Two qubits with XY exchange, and one mode with anisotropic coupling

With Pauli matrices X, Y, Z and an untruncated oscillator a, in units of a's quantum,
H = 0.25(Z₁ + Z₂) − 0.5(X₁X₂ + Y₁Y₂) + a†a + [(X₁ + 0.5iY₁ + 0.5X₂ + 0.25iY₂)a† + h.c.].
Bound the ground energy E from below, by sums of squares and by constraints on the ground state's moments.

Bounds are rounded outwards (lower ones down, upper ones up). Gaps and percentages come from the printed numbers, unless stated otherwise.

H is real and commutes with Z₁Z₂(−1)^(a†a). A Ritz state with up to 16 quanta gives E ≤ −2.90957603, which is S ≈ 1.91 below the uncoupled level at −1.000. Dropping the square A†A with A = X₁ + 0.5iY₁ + 0.5X₂ + 0.25iY₂ + a leaves −1.5625 + 1.25Z₁ + 0.5Z₂ − 1.5X₁X₂ − 0.75Y₁Y₂, so E ≥ −3.9343, a gap of 0.54 S.

Any other squares A†A may be dropped too, if what remains acts on the qubits alone. Letting A combine a, a† and qubit operators of the same symmetry gives −3.0341, closing 88% of that gap. Further terms in A, the best pair first, with the runners-up in brackets:
Z₂a and Z₂a†: −2.9690, 94% closed (in their place, the pair with Z₁a would reach about −2.9735 and that with X₁X₂a −3.0323).
X₁X₂a and X₁X₂a†: −2.9636, 95% closed (in their place, the pair with iX₁Y₂a would reach about −2.9636 and that with iY₁X₂a −2.9638).
iY₁X₂a and iY₁X₂a†: −2.9219, 99% closed (in their place, the pair with Z₁a would reach about −2.9221 and that with Z₁Z₂a −2.9269).

Pruned and rounded, such a certificate is H = R + Σ Qᵢⱼvᵢ†vⱼ, with Q positive semidefinite and given by its lower triangle:
v = (X₁, iY₁, iY₂, X₁Z₂, Z₁X₂, iZ₁Y₂, a, a†, Z₂a, Z₂a†),
Q = [0.434; −0.055, 0.619; −0.083, 0.192, 0.42; 0.05, 0.247, 0.354, 0.76; 0.029, −0.604, −0.247, −0.358, 0.616; −0.084, 0.131, 0.07, 0.038, −0.125, 0.044; 0.213, 0.278, 0.119, 0.138, −0.288, 0.025, 0.286; 0.063, −0.222, −0.131, −0.09, 0.22, −0.059, −0.094, 0.099; −0.071, 0.127, 0.408, 0.599, −0.224, 0.045, 0.05, −0.085, 0.573; 0.023, 0.127, 0.092, 0.125, −0.14, 0.023, 0.085, −0.05, 0.094, 0.042].
Expanding reproduces H's terms with oscillators, for example:
X₁a: 0.213 + 0.063 + 0.599 + 0.125 = 1
iY₁a: −0.278 − 0.222 = −0.5
X₂a: 0.408 + 0.092 = 0.5
iY₂a: −0.119 − 0.131 = −0.25
a†a: 0.286 + 0.099 + 0.573 + 0.042 = 1
X₁Z₂a: −0.071 + 0.023 + 0.138 − 0.09 = 0
iY₁Z₂a: −0.127 + 0.127 = 0
Z₁X₂a: −0.288 + 0.22 + 0.045 + 0.023 = 0
iZ₁Y₂a: 0.224 − 0.14 − 0.025 − 0.059 = 0
a²: −0.094 + 0.094 = 0
What remains is R = −3.034, so E ≥ −3.034. This short version closes 88% of the first gap.

Allowing every A that is linear in the oscillator is the same as minimizing ⟨H⟩ over moments of degree 2 with all ⟨A†A⟩ ≥ 0, and gives −2.9219. An eigenstate also has ⟨[H, O]⟩ = 0, which that optimum violates. Of the most violated cases, these four gain most, with shares from unrounded bounds:
[H, X₂a] = −0.5 + 0.25Z₂ − X₁X₂ − 0.5iY₁X₂ − X₂a + 0.5iY₂a + iY₁Z₂a − 0.5(Z₂a² − Z₂a†a) has the mean 0.061. Imposed alone, it closes 7.5% of what is left.
[H, X₁a] = −1 + 0.5Z₁ − 0.5X₁X₂ − 0.25iX₁Y₂ − X₁a + 0.5iY₁a + iZ₁Y₂a − Z₁a² + Z₁a†a has the mean 0.082. Imposed alone, it closes 6.9% of what is left.
[H, iY₁Z₂a] = 0.5Z₂ − 0.25iY₁X₂ + 0.5Y₁Y₂ − Z₁Z₂ + X₂a + 0.5X₁Z₂a − iY₁Z₂a + 0.5i(Y₁X₂a² − Y₁X₂a†a) + Y₁Y₂a² + Y₁Y₂a†a − 2(Z₁Z₂a² + Z₁Z₂a†a) has the mean 0.081. Imposed alone, it closes under 1% of what is left.
[H, X₁Z₂a] = −Z₂ − 0.25X₁X₂ − 0.5iX₁Y₂ + 0.5Z₁Z₂ + iY₂a − X₁Z₂a + 0.5iY₁Z₂a + 0.5(X₁X₂a² − X₁X₂a†a) − i(X₁Y₂a² + X₁Y₂a†a) − Z₁Z₂a² + Z₁Z₂a†a has the mean 0.061. Imposed alone, it closes under 1% of what is left.
A ground state has ⟨O†[H, O]⟩ ≥ 0 as well, since O cannot lower its energy. One case limits the fourth moment:
O = a²: ⟨2X₁a†²a + iY₁a†²a + X₂a†²a + 0.5iY₂a†²a + 2a†²a²⟩ ≤ 0.

In the table O runs over the products whose commutator fits the degree, and ⟨Oᵢ†[H, Oⱼ]⟩ is a positive matrix.
constraints | moments | lower bound | gap/S | time
degree 2: squares | 27 | −2.9219 | 0.0065 | 10 ms
and [H, O] | 27 | −2.9191 | 0.0050 | 20 ms
and O†[H, O] | 27 | −2.9190 | 0.0049 | 30 ms
degree 4: squares alone | 65 | −2.9219 | 0.0065 | 50 ms
and O†[H, O] for O = a² | 65 | −2.9160 | 0.0034 | 30 ms
and [H, O] | 65 | −2.9121 | 0.0013 | 40 ms
and O†[H, O] | 65 | −2.90957604* | 5.2e-9 | 0.1 s
*Proved, but the solver was too inaccurate to tell whether these constraints give more.
Squares of degree 4 alone gain nothing, as their quartic terms cannot cancel. The solver's residuals are bounded with the ground state's ‖aᵏψ‖ ≤ 2.25ᵏ, which follows from taking those powers for O. Maximizing ⟨H⟩ under the last row's constraints gives E ≤ −2.899 with no trial state.

With ⟨H⟩ held below the Ritz bound, the sixth row encloses these moments of the equal mixture of ground states:
moment | first row's optimum (uncertified) | proved
⟨Z₁⟩ | −0.129 | [−0.138, −0.128]
⟨Z₂⟩ | −0.171 | [−0.19, −0.17]
⟨X₁X₂⟩ | 0.908 | [0.90, 0.92]
⟨Y₁Y₂⟩ | 0.171 | [0.154, 0.162]
⟨X₁a⟩ | −1.366 | [−1.38, −1.34]
⟨iY₁a⟩ | 0.137 | [0.12, 0.14]
⟨X₂a⟩ | −1.360 | [−1.37, −1.34]
⟨iY₂a⟩ | 0.139 | [0.12, 0.14]
⟨a²⟩ | 1.943 | [1.91, 1.97]